The third S level of four bosons on a centre of charge 4, by projecting the repulsion

Four identical spinless bosons of unit mass and charge −1 move around a fixed charge Z = 4. In the continuum and in atomic units, H = Σᵢ(pᵢ²/2 − 4/rᵢ) + Σᵢ<ⱼ 1/rᵢⱼ. The sector S has L = 0 and even parity, with multiplets at E₁ ≤ E₂ ≤ …. Enclose E₃.

Bounds and ranges are rounded outwards (lower ends down, upper ends up), with the blocks' levels rounded down. The shares kept and each step's gap come from the printed numbers.

Without repulsion the orbitals lie at −8/n², and S begins with 1s⁴ at −32; 1s³2s at −26; 1s³3s at −24.889; 1s³4s at −24.5. So E₃ ≥ −24.889. As Z → ∞ the third level becomes 1s³3s. The hydrogenic Slater integrals of 1s³3s, in units of Z, are F⁰ = 5/8 for 1s²; F⁰ = 815/8192, G⁰ = 189/32768 for 1s3s.

For a projector P on pair functions, Cauchy–Schwarz gives 1/r₁₂ ≥ P(P r₁₂ P)⁻¹P (Bazley). With a single function this replaces ⟨1/r₁₂⟩ by 1/⟨r₁₂⟩. At Z = 4 the six pairs of 1s³3s S are:
pair | number | ⟨1/r₁₂⟩ | ⟨r₁₂⟩ | share kept
1s² S | 3 | F⁰ = 2.500 | 0.5469 | 73%
1s3s S | 3 | F⁰ + G⁰ = 0.4210 | 3.398 | 70%
Summed over pairs, that keeps 6.37 of a repulsion of 8.76.

Let P cover all pairs from 1s–3s, so that a boson outside this set feels no repulsion. Lower all omitted orbitals of each l to the first of them, written for instance ≥4s (Fox). This comparison Hamiltonian splits into blocks. The inner block, with all four in the set, has 15 states, starting at −20.929, −18.572 and −17.838. The others have infinitely degenerate levels. Here are the lowest few, one for each symmetry of the core, which is named by its largest component:
1s³ S + ≥4s: −18.380 − 8/16 ≥ −18.880
1s² S + ≥2p, ≥2p: −14.111 − 8/4 − 8/4 ≥ −18.111
The first undercuts −17.838, so E₃ ≥ −18.880.

Next we add hydrogenic shells or compact orbitals r^(l+j) exp(−8r), j = 0, 1, …, whose one-boson levels are also replaced by lower bounds. Compact (1,1) means one s and one p in all. At each step E₃ lies above the lesser of the two block columns, and below full CI in the same orbitals, all verified in interval arithmetic. Gaps are relative to 7.522, the best CI energy's rise above −24.889, and times leave out the integrals and the other moves.
step | added | states | inner block's third level | lowest other block | CI | gap | seconds | other moves tried, and their gaps
1 | 1s–3s | 15 | −17.838 | S + ≥4s at −18.880 | −14.846 | 54% | 0.1 | –
2 | 4s–5s | 70 | −18.436 | S + ≥6s at −18.588 | −17.093 | 20% | 0.03 | compact (1,1): 40%
3 | compact (1,1) | 148 | −17.831 | S + ≥6s at −17.983 | −17.208 | 10% | 0.05 | 6s–7s: 18%
4 | compact (2,2,1) | 363 | −17.570 | S + ≥2p, ≥2p at −17.729 | −17.316 | 5.5% | 0.3 | 6s–7s: 8.8%
5 | 6s–7s, 2p | 907 | −17.566 | S + ≥8s at −17.620 | −17.329 | 3.9% | 0.3 | compact (3,3,2,1): 4.7%
6 | compact (3,3,2,1) | 2036 | −17.483 | S + ≥8s at −17.538 | −17.358 | 2.4% | 0.8 | 8s–9s: 3.3%
7 | 8s–9s | 3076 | −17.483 | S + ≥10s at −17.493 | −17.358 | 1.8% | 0.9 | compact (5,4,3,2): 1.9%
8 | compact (5,4,3,2) | 6995 | −17.453 | S + ≥10s at −17.463 | −17.366 | 1.3% | 1.8 | 10s: 1.7%
9 | compact (7,6,5,4,3) | 29809 | −17.426 | S + ≥10s at −17.436 | −17.367 | 0.92% | 12 | 10s: 1.2%
10 | 10s | 32345 | −17.429 | S + ≥11s at −17.423 | −17.367 | 0.82% | 19 | –
11 | 3p | 36386 | −17.429 | S + ≥11s at −17.423 | −17.367 | 0.82% | 17 | 11s: 0.82%
Step 2 moves the limiting block's ≥4s to ≥6s, worth 8(1/16 − 1/36) = 0.278, and the bound, now set by S + ≥6s, gains 0.292. Step 5 moves the limiting block's ≥2p to ≥3p for two bosons, worth 8(1/4 − 1/9 + 1/4 − 1/9) = 2.22, and the bound, now set by S + ≥8s, gains 0.109. Thus −17.429 ≤ E₃ ≤ −17.367, from step 11.

These diagnostics are uncertified, and use unrounded values. The last CI state's repulsion of 6.28 comes mainly from the pair symmetries below. The fourth column is the share that the projection misses in each step's own CI state, or a dash if that has no such pairs. The last is how far the third inner level, whichever state that then is, falls if this symmetry's repulsion is dropped.
symmetry | pairs | repulsion | missed at steps 1–11 | fall
S | 5.99 | 6.26 | 25%, 17%, 5.0%, 2.5%, 2.4%, 1.6%, 1.6%, 1.3%, 0.90%, 0.90%, 0.90% | 7.46
P° | 0.01 | 0.0144 | –, –, 18%, 6.4%, 5.9%, 3.2%, 3.2%, 2.5%, 1.6%, 1.6%, 1.6% | 0.0186
In all 0.056 is missed, 99.6% of it in S pairs, against a last gap of 0.062. Traces aside, the CI state (in brackets, the inner block's) has 3.993 (3.994) s and 0.007 (0.006) p bosons, and in unscreened orbitals it includes 49% (48%) 1s³5s, 23% (24%) 1s³4s, 11% (11%) 1s³6s and 4.1% (3.9%) 1s²2s5s.

The S continuum starts at the lowest S level of three bosons, which a separate calculation puts in [−17.300, −17.299]. So E₃ is bound by 0.067 to 0.130. Step 11's other eigenvalues put E₁ in [−19.367, −19.271] and E₂ in [−17.538, −17.475]. With the inner block's next level in place of its third, the best step gives only E₄ ≥ −17.423, which proves no gap above E₃.

Beyond first order, Δ = E₃ + (14/9)Z² − 2.19077Z lies in [−1.304, −1.241]. Projection and CI at other charges give:
Z = 6 (1s–5s, 2p + 25 compact): E₃ in [−44.209, −44.096], Δ in [−1.354, −1.240]
Z = 10 (1s–6s + 25 compact): E₃ in [−135.120, −134.879], Δ in [−1.473, −1.231]